Confining the equilibrium size of ¹Eu in two electrons on four charges 1/2 (square)

Two electrons move in the continuum around fixed point charges: X(1), X(2), X(3) and X(4) go round a square of side R. In atomic units Ĥ = h₁ + h₂ + 1/r₁₂ + C/R, with h = −∇²/2 − (1/2)/r_X(1) − (1/2)/r_X(2) − (1/2)/r_X(3) − (1/2)/r_X(4). Here C/R is the centres' exact repulsion, so C is 4·(1/4)/1 + 2·(1/4)/1.414 ≈ 1.354. The point group is D4h, with X(1) at (0.71, 0, 0)R, X(2) at (0, 0.71, 0)R, X(3) at (−0.71, 0, 0)R and X(4) at (0, −0.71, 0)R. E(R) is the lowest level in ¹Eu (transforming like x). Where is its minimum, with the shape held fixed?

Bounds are rounded outwards (lower ones down, upper ones up), C is rounded down in the bound for small R, and each chord's constant term comes from its rounded slope. Gaps and percentages come from the printed numbers, and the gaps are rounded up.

At each size, h is replaced by certified lower bounds on its levels, and 1/r₁₂ by the smaller (Q r₁₂ Q)⁻¹ on a set Q of orbital pairs. That is Bazley's lower bound on E, and it also gives a ρ below the next level. A normalized ψ of K correlated Gaussians gives the upper bound λ, with residual r = (Ĥ − λ)ψ. For a shift c that makes Ĥ + c positive, (Ĥ − E)(Ĥ − ρ)/(Ĥ + c) ≥ 0. This weighted form of Temple's inequality puts E within the gap μ(ρ + c)/(ρ − λ) of λ, for a certified μ ≥ ⟨r|(Ĥ + c)⁻¹|r⟩, rounded up far enough to cover the rounding of λ. An uncertified scan with a small basis locates the well and guides the choice of sizes. At R = 3.2, where ρ = −0.303 and c = 1.368:

K | λ | weighted gap
8 | −0.3335 | 0.00646·1.065/0.0305 ≤ 0.2256
16 | −0.3360 | 0.00159·1.065/0.0330 ≤ 0.0514
32 | −0.3366 | 0.000338·1.065/0.0336 ≤ 0.0108
64 | −0.33677 | 3.46×10⁻⁵·1.065/0.03377 ≤ 0.00110
128 | −0.336784 | 5.38×10⁻⁶·1.065/0.033784 ≤ 0.000170
256 | −0.3367868 | 8.19×10⁻⁷·1.065/0.0337868 ≤ 0.0000259

The well's lowest upper bound is U = −0.3367868, at R = 3.2. Other sizes, each with its own c, can do with fewer Gaussians where they lie well above that:

R | Bazley | ρ | K | λ | weighted gap | best lower bound L | seconds
0.9 | 0.0873 | 0.114 | 8 | 0.0941 | 0.00834·2.791/0.0199 ≤ 1.1697 | 0.0873 | 21
2 | −0.3085 | −0.269 | 64 | −0.30333 | 3.56×10⁻⁵·1.485/0.03433 ≤ 0.00154 | −0.30487 | 29
2.75 | −0.3388 | −0.303 | 128 | −0.334114 | 6.94×10⁻⁶·1.175/0.031114 ≤ 0.000263 | −0.334377 | 52
3.04 | −0.3413 | −0.303 | 256 | −0.3365273 | 7.19×10⁻⁷·1.102/0.0335273 ≤ 0.0000237 | −0.3365510 | 160
3.13 | −0.3415 | −0.303 | 256 | −0.3367482 | 7.08×10⁻⁷·1.095/0.0337482 ≤ 0.0000230 | −0.3367712 | 160
3.2 | −0.3414 | −0.303 | 256 | −0.3367868 | 8.19×10⁻⁷·1.065/0.0337868 ≤ 0.0000259 | −0.3368127 | 160
3.26 | −0.3407 | −0.302 | 256 | −0.3367380 | 6.91×10⁻⁷·1.053/0.0347380 ≤ 0.0000210 | −0.3367590 | 170
3.38 | −0.3405 | −0.300 | 256 | −0.3364434 | 7.22×10⁻⁷·1.05/0.0364434 ≤ 0.0000209 | −0.3364643 | 180
3.75 | −0.3377 | −0.296 | 128 | −0.334316 | 5.77×10⁻⁶·0.824/0.038316 ≤ 0.000125 | −0.334441 | 61
4.9 | −0.3254 | −0.286 | 64 | −0.32313 | 5.31×10⁻⁵·0.738/0.03713 ≤ 0.00106 | −0.32419 | 25
8.5 | −0.2970 | −0.235 | 8 | −0.2938 | 0.00318·0.746/0.0588 ≤ 0.0404 | −0.2970 | 17
18 | −0.2706 | −0.207 | 8 | −0.2691 | 0.00173·0.858/0.0621 ≤ 0.0240 | −0.2706 | 15
38 | −0.2596 | −0.256 | 8 | −0.2585 | 0.00165·0.849/0.0025 ≤ 0.5604 | −0.2596 | 46

Scaling lengths by R turns R²Ĥ into a kinetic energy plus R times a fixed potential, so R²E is concave and lies above its chords. Between sizes a and b, R²(E − U) is therefore at least its own chord less |U|(R − a)(b − R). Give each size with L > U the reach w = R√((L − U)/|U|), rounded down. By Cauchy–Schwarz, E stays above U between two sizes whose reaches add up to more than the step between them:

R | L − U | w | w + next w, against the step
0.9 | 0.4240868 | 1 | 1.615 > 1.1
2 | 0.0319168 | 0.615 | 0.847 > 0.75
2.75 | 0.0024098 | 0.232 | 0.3124 > 0.29
3.04 | 0.0002358 | 0.0804 | 0.1017 > 0.09
3.13 | 0.0000156 | 0.0213 | —
3.2 | −0.0000259 | no reach | —
3.26 | 0.0000278 | 0.0296 | 0.1336 > 0.12
3.38 | 0.0003225 | 0.104 | 0.416 > 0.37
3.75 | 0.0023458 | 0.312 | 1.259 > 1.15
4.9 | 0.0125968 | 0.947 | 3.867 > 3.6
8.5 | 0.0397868 | 2.92 | 10.89 > 9.5
18 | 0.0661868 | 7.97 | 26.07 > 20
38 | 0.0771868 | 18.1 | —

For small R, uniting the centres and dropping the electrons' repulsion (1s², charge 2) gives E ≥ −4 + 1.3535/R, which is at least 0.51 up to R = 0.3. Its reach there is 0.475, and 1.475 > 0.6 joins it to R = 0.9. For large R, the lowest level of h is above −0.1607 at R = 38 and never falls on stretching (Lieb and Simon), so from there on E ≥ −0.3214 > U. Over all R, then, E is lowest between R = 3.13 and 3.26 (±2.0%). The chords there, rounded down to R²E ≥ 3.3921022 − 2.1378326R and 3.4831928 − 2.1662984R, keep E above −0.336836 and −0.336821, so that minimum is in [−0.336836, −0.3367868]. The minimum is between 0.0867868 and 0.086836 below separated centres with one 1s electron on a charge 1/2 and one 1s electron on another charge 1/2 (−1/8 − 1/8 = −0.25), a depth known to ±0.028%. Other ways of breaking up, or of changing shape, may lie lower. Bazley's bounds alone first exceed U at R = 2 and 4.9, going outwards.